22 strictly correlated electrons in a Gaussian cloud

In continuous three-dimensional space, 22 electrons have a density ρ ∝ exp(−r²). Pairs at distance d repel with w = 1/d. V is the least mean repulsion of any plan, a joint distribution of the 22 positions with density ρ.

Bounds on V are rounded outwards (lower ones down, upper ones up), and percentages come from the printed numbers unless stated otherwise.

A first bound uses only ∫r²ρ = 22·1.5 = 33. As Σ_{i<j} d² = 22Σ|r_i|² − |Σr_i|², the mean d² of the 231 pairs is at most (2/21)·33 ≈ 3.14, and since w is falling and convex in d², V is at least 231 times w at that d²: V ≥ 130.

Upper bounds. The mean number N(r) within r is 1, 2, … at r = 0.405, 0.522, 0.608, 0.682, 0.748, 0.809, 0.867, 0.923, 0.978, 1.03, 1.09, 1.14, 1.20, 1.26, 1.33, 1.40, 1.47, 1.56, 1.66, 1.80, 2.00. Cut ρ into 2200 thin shells of equal weight, deal them into 100 equally likely configurations, optimize each one's angles and rotate it at random. Placing electrons at N(r) = t, 1 + t, 2 + t, … for 0 < t < 1 gives V ≤ 161.648, the zigzag t, 2 − t, 2 + t, 4 − t, 4 + t, … gives 161.540, and annealing the deal gives 161.490 (13 s).

Lower bounds. Suppose w ≥ g = u(r) + u(r′) + Σ_{l≤L} K_l(r, r′) P_l(cos θ) at all radii and mutual angles θ, where each kernel K_l is positive semidefinite. Summed over all pairs and self-pairs, its term is a sum of squared multipole moments, which average at least those of ρ (zero for l > 0). So V ≥ 21∫ρu + ½∬ρρK₀ − ½Σ∫ρK_l(r, r). A semidefinite program finds g in 22 radial splines, and interval arithmetic checks it everywhere, lowering it slightly where needed. Gaps to the best plan are relative to its repulsion:
L | unknowns | V ≥ | gap | time | g at r = r′ = 1.1
0 | 253 | 112.567 | 30% | 3 s | 0.455
1 | 506 | 148.475 | 8.1% | 9 s | 0.642 + 0.289 cos θ
2 | 759 | 156.449 | 3.1% | 12 s | 0.701 + 0.378 cos θ + 0.131 P₂
3 | 1012 | 160.138 | 0.84% | 14 s | 0.744 + 0.462 cos θ + 0.229 P₂ + 0.089 P₃
4 | 1265 | 161.092 | 0.25% | 16 s | 0.764 + 0.503 cos θ + 0.285 P₂ + 0.134 P₃ + 0.042 P₄
6 | 1771 | 161.330 | 0.099% | 26 s | 0.777 + 0.529 cos θ + 0.322 P₂ + 0.168 P₃ + 0.070 P₄ + 0.019 P₅
8 | 2277 | 161.332 | 0.098% | 45 s | 0.776 + 0.529 cos θ + 0.321 P₂ + 0.168 P₃ + 0.070 P₄ + 0.019 P₅
Terms of g under 0.0005 in size are left out.

So 161.332 ≤ V ≤ 161.490. What follows is uncertified. In the best plan, multipole fluctuations account for 5% of the unrounded gap (l = 2), 6% (l = 3), 9% (l = 4) and 5% (l = 5). The rest is any other l, w − g on the plan's pairs, and discretization.

The bound's derivative approximates the Kantorovich potential v = δV/δρ; a trap −v would balance the repulsion. The last three columns are averages over the best plan, for an electron at r and for the count within r:
r | N(r) | ρ | v − v(2.4) | r² × outward force | distance to nearest neighbour | count's variance
0.23 | 0.20 | 3.7 | 12.8 | 0.17 | 0.74 | 0.2
0.34 | 0.61 | 3.5 | 12.4 | 0.52 | 0.72 | 0.2
0.6 | 2.89 | 2.8 | 10.9 | 2.50 | 0.75 | 0.9
0.76 | 5.20 | 2.2 | 9.67 | 4.46 | 0.74 | 0.5
0.9 | 7.59 | 1.8 | 8.57 | 6.47 | 0.79 | 1.5
1 | 9.41 | 1.5 | 7.77 | 7.97 | 0.79 | 1.4
1.2 | 12.97 | 0.94 | 6.22 | 10.78 | 0.92 | 1.0
1.3 | 14.59 | 0.73 | 5.49 | 12.01 | 0.90 | 2.7
1.5 | 17.33 | 0.42 | 4.15 | 14.19 | 1.1 | 0.6
1.7 | 19.30 | 0.22 | 2.98 | 15.78 | 1.1 | 0.9
2.1 | 21.30 | 0.048 | 1.09 | 17.84 | 1.4 | 0.6
2.4 | 21.80 | 0.012 | 0 | 18.71 | 1.6 | 0.2

How closely the rounded series for g follow w at r = r′ = 1.1:
θ | w | L = 1 | L = 2 | L = 4 | L = 8
15° | 3.482 | 0.921 | 1.184 | 1.643 | 1.769
30° | 1.756 | 0.892 | 1.110 | 1.422 | 1.487
45° | 1.188 | 0.846 | 1.001 | 1.150 | 1.165
60° | 0.909 | 0.787 | 0.874 | 0.909 | 0.908
75° | 0.747 | 0.717 | 0.746 | 0.740 | 0.743
90° | 0.643 | 0.642 | 0.636 | 0.637 | 0.642
105° | 0.573 | 0.567 | 0.551 | 0.572 | 0.572
120° | 0.525 | 0.498 | 0.496 | 0.523 | 0.523
150° | 0.471 | 0.392 | 0.456 | 0.464 | 0.470
180° | 0.455 | 0.353 | 0.454 | 0.454 | 0.451

Each program's dual is a relaxed pair distribution. In any plan 22 + 2⟨Σ_{i<j} P_l(cos θ)⟩ is a mean square, but these distributions need to keep it nonnegative only for l ≤ L:
l | L = 1 | L = 2 | L = 4 | L = 8 | plan
1 | 0.04 | 0.1 | 0.2 | 0.2 | 0.2
2 | −203 | 1.2 | 0.3 | 0.5 | 0.7
3 | 52 | −205 | 1.7 | 0.5 | 1.8
4 | 185 | 177 | 9 | 10 | 10
5 | −15 | 13 | −62 | 2.3 | 3
6 | −104 | 151 | 125 | 14 | 26